A lower bound from overlapping impurity models for a C₁₄H₁₄ dication with one hexagon in the Hubbard model

The neutral parent is C₁₄H₁₄, with the SMILES [CH2]C([CH2])=Cc1cccc(C(=C)C=C)c1. Its 14 carbons, numbered in that order, have one π orbital each, and the 14 bonds are 1–2–3, 4–5–…–11, 12–13, 2–4, 5–14, 9–14 and 10–12. The Hamiltonian is H = −t Σ hᵢⱼ + U Σ nᵢ↑nᵢ↓, where hᵢⱼ = Σσ (c†ᵢσ cⱼσ + h.c.) hops along a bond. Here t = 1 and U = 2, so energies are in units of t.

We bound E₀, the lowest energy of this finite lattice model with 12 π electrons, by writing H as small impurity models plus free electrons.

Bounds are rounded outwards (lower ones down, upper ones up). Gaps and their percentages come from the printed numbers.

The Hückel levels are ±2.286, ±1.914, ±1.604, ±1.113, ±1, ±0.543 and 0 (twice), so 12 free electrons close a shell below a gap of 0.543. The best determinant found, which breaks spin symmetry with |n↑ − n↓| up to 0.67, gives −11.664 and a matrix-product state of bond dimension 320 gives E₀ ≤ −12.385. The difference, 0.721, serves as the correlation energy.

Let P be the spin-summed density matrix of free electrons at a temperature τ. For τ = 0.2, the best of seven tried for single atoms, the chemical potential is −0.34 and the occupations, each rounded from its full value, are over 1.99 (×3), 1.96, 1.93, 1.47, 0.31 (×2), 0.02 and under 0.01 (×5). In P, atom i is tied to just one other orbital, its bath fᵢ ∝ Σ Pᵢⱼcⱼ over j ≠ i. Since 2n↑n↓ = (n − 1)² + (n − 1), we take from H, for each atom, the two-orbital piece (nᵢ − 1)² − vΣσ(c†ᵢσfᵢσ + h.c.) + a(nᵢ − 1) + b(Σσ f†ᵢσfᵢσ − 1), with fᵢ normalized. What remains has no interaction, and the lowest energies of all the parts add up to a lower bound, although the fᵢ overlap. A piece's lowest energy is taken over all electron numbers. Below, fᵢ is row i of 100P, rounded and without its smallest entries, for the first of the equivalent atoms; v, a and b are tuned; and the slack is the piece's mean in the symmetry-averaged trial state less its bound.

atoms | fᵢ ∝ | v | a | b | energy ≥ | slack
1, 3 | 61c₂ + 27c₃ + 16c₄ − 12c₅ − 8c₁₄ − 7c₆ + 7c₈ + 3c₇ | 0.23 | 0.57 | −0.24 | −0.2772 | 0.073
2 | 61c₁ + 61c₃ + 49c₄ − 9c₆ − 9c₁₄ + 6c₈ | 0.75 | 1.11 | 0.57 | −1.1294 | 0.062
4 | 54c₅ + 49c₂ + 16c₁ + 16c₃ + 16c₁₄ + 15c₆ − 15c₈ − 9c₇ − 8c₉ + 3c₁₁ | 0.39 | 0.31 | −0.45 | −0.5326 | 0.074
5 | 56c₁₄ + 54c₄ + 54c₆ − 23c₈ − 12c₁ − 12c₃ − 4c₁₀ | 0.61 | 0.8 | 0.48 | −0.8384 | 0.046
6 | 67c₇ + 54c₅ − 24c₉ + 15c₄ + 10c₈ − 9c₂ + 9c₁₁ − 7c₁ − 7c₃ + 5c₁₂ − 4c₁₀ + 4c₁₃ − 4c₁₄ | 0.33 | 0.38 | 0.05 | −0.3447 | 0.083
7 | 67c₆ + 65c₈ − 26c₁₄ − 9c₄ − 6c₁₀ + 3c₁ + 3c₃ + 3c₁₃ | 0.61 | 0.62 | 0.36 | −0.8301 | 0.036
8 | 65c₇ + 57c₉ − 23c₅ − 15c₄ − 15c₁₁ + 10c₆ − 8c₁₂ + 7c₁ + 7c₃ + 6c₂ + 6c₁₄ − 4c₁₃ + 3c₁₀ | 0.29 | 0.32 | −0.01 | −0.2813 | 0.093
9 | 61c₁₄ + 57c₈ + 40c₁₀ − 24c₆ − 11c₁₃ − 8c₄ + 6c₁₁ | 0.57 | 0.67 | 0.45 | −0.7532 | 0.055
10 | 71c₁₁ + 46c₁₂ + 40c₉ + 8c₁₃ − 6c₇ − 4c₅ − 4c₆ + 4c₁₄ + 3c₈ | 0.52 | 0.65 | 0.39 | −0.6656 | 0.065
11 | 71c₁₀ − 25c₁₃ − 16c₁₄ − 15c₈ + 9c₆ + 8c₁₂ + 6c₉ + 3c₄ | 0.17 | 0.53 | 0.07 | −0.1236 | 0.088
12 | 82c₁₃ + 46c₁₀ − 9c₁₄ − 8c₈ + 8c₁₁ + 5c₆ | 0.56 | 0.46 | 0.24 | −0.7349 | 0.064
13 | 82c₁₂ − 25c₁₁ − 11c₉ + 8c₁₀ − 5c₁₄ + 4c₆ − 4c₈ + 3c₇ | 0.3 | 0.51 | 0.18 | −0.2969 | 0.055
14 | 61c₉ + 56c₅ − 26c₇ + 16c₄ − 16c₁₁ − 9c₂ − 9c₁₂ − 8c₁ − 8c₃ + 6c₈ − 5c₁₃ − 4c₆ + 4c₁₀ | 0.34 | 0.43 | 0.08 | −0.3632 | 0.084

The 14 pieces add up to at least −7.4483. H's one-body matrix less theirs has eigenvalues e = −2.0927, −1.5472, −1.0708, −0.8385, −0.7712, −0.7104, −0.7060, −0.7038, −0.6999, −0.6248, −0.5736, −0.1468, 0.0826 and 0.5432, and the remainder is Σ e(n − 1) over those orbitals, plus (U/2)(12 − 14) = −2. With 12 electrons Σ e(n − 1) is at least −4.202, so E₀ ≥ −2 − 4.202 − 7.4483 = −13.6503. The 14 pieces' slacks add up to 0.951, which is 75% of the 1.2653 between this and the upper bound. The pieces take so much hopping that the gap at the Fermi level shrinks from 0.543 to almost nothing in the remainder.

With P unrounded, τ sets how far the baths reach. A piece can also be a bond with its baths (orthogonalized to it and each other), any one-body terms and tuned shares of U. Each bound is found and verified in about 0.3 s for atoms and 1.1 s for bonds, and gaps are shares of the correlation energy.

τ | neighbours' share of Σ Pᵢⱼ², i ≠ j | E₀ ≥ from 14 atoms | gap | E₀ ≥ from 14 bonds | gap
0.1 | 84% | −13.633 | 173% | −12.943 | 77%
0.2 | 88% | −13.624 | 172% | −12.932 | 76%
0.3 | 91% | −13.685 | 180% | −12.924 | 75%
0.5 | 95% | −13.743 | 188% | −12.927 | 75%
0.7 | 97% | −13.811 | 198% | −12.940 | 77%
1 | 99% | −13.908 | 211% | −12.975 | 82%
2 | 99.8% | −14.031 | 228% | −13.066 | 94%

Without baths, the bounds and gaps are −16.923 (629%) for atoms, −15.251 (398%) for bonds, −14.059 (232%) for triples and −13.188 (111%) for connected sets of four. At best, −12.924 ≤ E₀ ≤ −12.385. At other U, the best of those temperatures give:

U | best determinant | E₀ ≤ | τ | E₀ ≥ from atoms | gap | τ | E₀ ≥ from bonds | gap
0.5 | −15.555 | −15.613 | 0.1 | −15.717 | 179% | 0.1 | −15.646 | 57%
4 | −8.115 | −9.923 | 0.7 | −12.225 | 127% | 1 | −10.918 | 55%
8 | −5.496 | −7.546 | 2 | −10.939 | 166% | 1 | −9.026 | 72%